19 free fermions in an octomino

· A B · · ·
C D E F G H

A to H are unit squares. Spinless fermions fill the lowest 19 levels λₙ of the continuum −∇² in their union, which has hard walls. Bound each level and the total energy. Which particle numbers close a shell?

Bounds, including those on the gaps between levels, are rounded outwards (lower ones down, upper ones up). Gaps and percentages come from the printed bounds.

With area 8, the Li–Yau bound on the sum is 2π×19²/8 ≥ 283.5. Cutting the region into rectangles, and freeing each side that isn't entirely wall, lowers every level. A rectangle's levels are π² times the sum of (half-waves/length)² along x and y:

piece | size | hard on | levels/π²
ABDE | 2×2 | bottom, top | 0 + (1/2)² = 1/4; (1/2)² + (1/2)² = 1/2; 0 + 1 = 1; (1/2)² + 1 = 5/4; 1 + (1/2)² = 5/4; 1 + 1 = 2; 0 + (3/2)² = 9/4; (1/2)² + (3/2)² = 5/2; (3/2)² + (1/2)² = 5/2; 1 + (3/2)² = 13/4; (3/2)² + 1 = 13/4; 0 + 2² = 4; too high: (1/2)² + 2² = 17/4
C | 1×1 | left, bottom, top | (1/2)² + 1 = 5/4; (3/2)² + 1 = 13/4; too high: (1/2)² + 2² = 17/4
FGH | 3×1 | right, bottom, top | (1/6)² + 1 = 37/36; (1/2)² + 1 = 5/4; (5/6)² + 1 = 61/36; (7/6)² + 1 = 85/36; (3/2)² + 1 = 13/4; too high: (1/6)² + 2² = 145/36

Hard partitions raise every level:

piece | size | levels/π²
ABDE | 2×2 | (1/2)² + (1/2)² = 1/2; (1/2)² + 1 = 5/4; 1 + (1/2)² = 5/4; 1 + 1 = 2; (1/2)² + (3/2)² = 5/2; (3/2)² + (1/2)² = 5/2; 1 + (3/2)² = 13/4; (3/2)² + 1 = 13/4; (1/2)² + 2² = 17/4; 2² + (1/2)² = 17/4; (3/2)² + (3/2)² = 9/2; too high: 1 + 2² = 5
C | 1×1 | 1 + 1 = 2; too high: 1 + 2² = 5
FGH | 3×1 | (1/3)² + 1 = 10/9; (2/3)² + 1 = 13/9; 1 + 1 = 2; (4/3)² + 1 = 25/9; (5/3)² + 1 = 34/9; (1/3)² + 2² = 37/9; (2/3)² + 2² = 40/9; too high: 1 + 2² = 5

Crouzeix–Raviart levels μₙ on triangles of diameter at most h give 1/λₙ ≤ 1/μₙ + (0.1893h)² (Liu). This proves λ₂₆ ≥ 52.2, which lets the Lehmann–Goerisch method turn 25 piecewise polynomial Ritz functions into lower bounds. Level by level, there are four lower bounds and two upper ones:

n | ≥ cut | ≥ enclosing 6×2 box | ≥ Liu | ≥ Lehmann | ≤ Ritz | ≤ partitioned
1 | 2.46 | 2.74 | 4.47 | 4.5009 | 4.5010 | 4.94
2 | 4.93 | 3.56 | 9.39 | 9.4786 | 9.4788 | 10.97
3 | 9.86 | 4.93 | 10.63 | 10.6982 | 10.6983 | 12.34
4 | 10.14 | 6.85 | 11.36 | 11.4224 | 11.4225 | 12.34
5 | 12.33 | 9.32 | 13.52 | 13.5954 | 13.5955 | 14.26
6 | 12.33 | 10.14 | 14.83 | 14.9315 | 14.9316 | 19.74
7 | 12.33 | 10.96 | 16.61 | 16.7229 | 16.7230 | 19.74
8 | 12.33 | 12.33 | 19.60 | 19.7392 | 19.7393 | 19.74
9 | 16.72 | 12.33 | 21.46 | 21.6741 | 21.6742 | 24.68
10 | 19.73 | 14.25 | 24.03 | 24.3177 | 24.3179 | 24.68
11 | 22.20 | 15.90 | 25.24 | 25.4886 | 25.4889 | 27.42
12 | 23.30 | 16.72 | 28.63 | 28.9468 | 28.9471 | 32.08
13 | 24.67 | 19.73 | 29.80 | 30.1430 | 30.1435 | 32.08
14 | 24.67 | 20.01 | 31.43 | 31.9344 | 31.9351 | 37.29
15 | 32.07 | 22.48 | 35.71 | 36.2115 | 36.2132 | 40.58
16 | 32.07 | 23.30 | 38.41 | 39.1426 | 39.1450 | 41.95
17 | 32.07 | 23.30 | 39.46 | 40.2201 | 40.2225 | 41.95
18 | 32.07 | 24.67 | 40.36 | 41.1477 | 41.1506 | 43.87
19 | 39.47 | 24.67 | 41.41 | 42.1933 | 42.1976 | 44.42

Below, bracketing sums the cut and partitioned columns, and the finer Liu row and the last row sum theirs. The other rows are separate runs. Rows with a polynomial degree use Lehmann–Goerisch and Ritz, on meshes that are plain or graded towards the re-entrant corners. Liu's totals are compared with the last upper bound.

method | size | total ≥ | total ≤ | gap/upper | time
bracketing | 3 and 3 pieces | 375 | 506 | 26% | –
Liu, h = 0.35 | 352 edges | 383.8 | – | 17% | 50 ms
Liu, h = 0.088 | 6016 edges | 456.3 | – | 1.3% | 0.6 s
degree 2 | 97 functions | no bound, as Ritz value 25 is 57.32 | 491.3 | – | 7 ms
degree 3 | 241 functions | 447 | 466 | 4.1% | 30 ms
degree 3, graded | 445 functions | 451 | 465 | 3.0% | 50 ms
degree 5, graded | 1881 functions | 462.508 | 462.526 | 0.0039% | 0.2 s

With λ₂₀ ≥ 43.2221, the lower bounds' mean spacing is 2.04. The widest proved gaps follow one particle (at least 4.97, or 2.4 spacings), 14 particles (at least 4.27, or 2.1 spacings) and eleven particles (at least 3.45, or 1.7 spacings). Even the narrowest, after three particles, is at least 0.72, so all 19 levels are simple.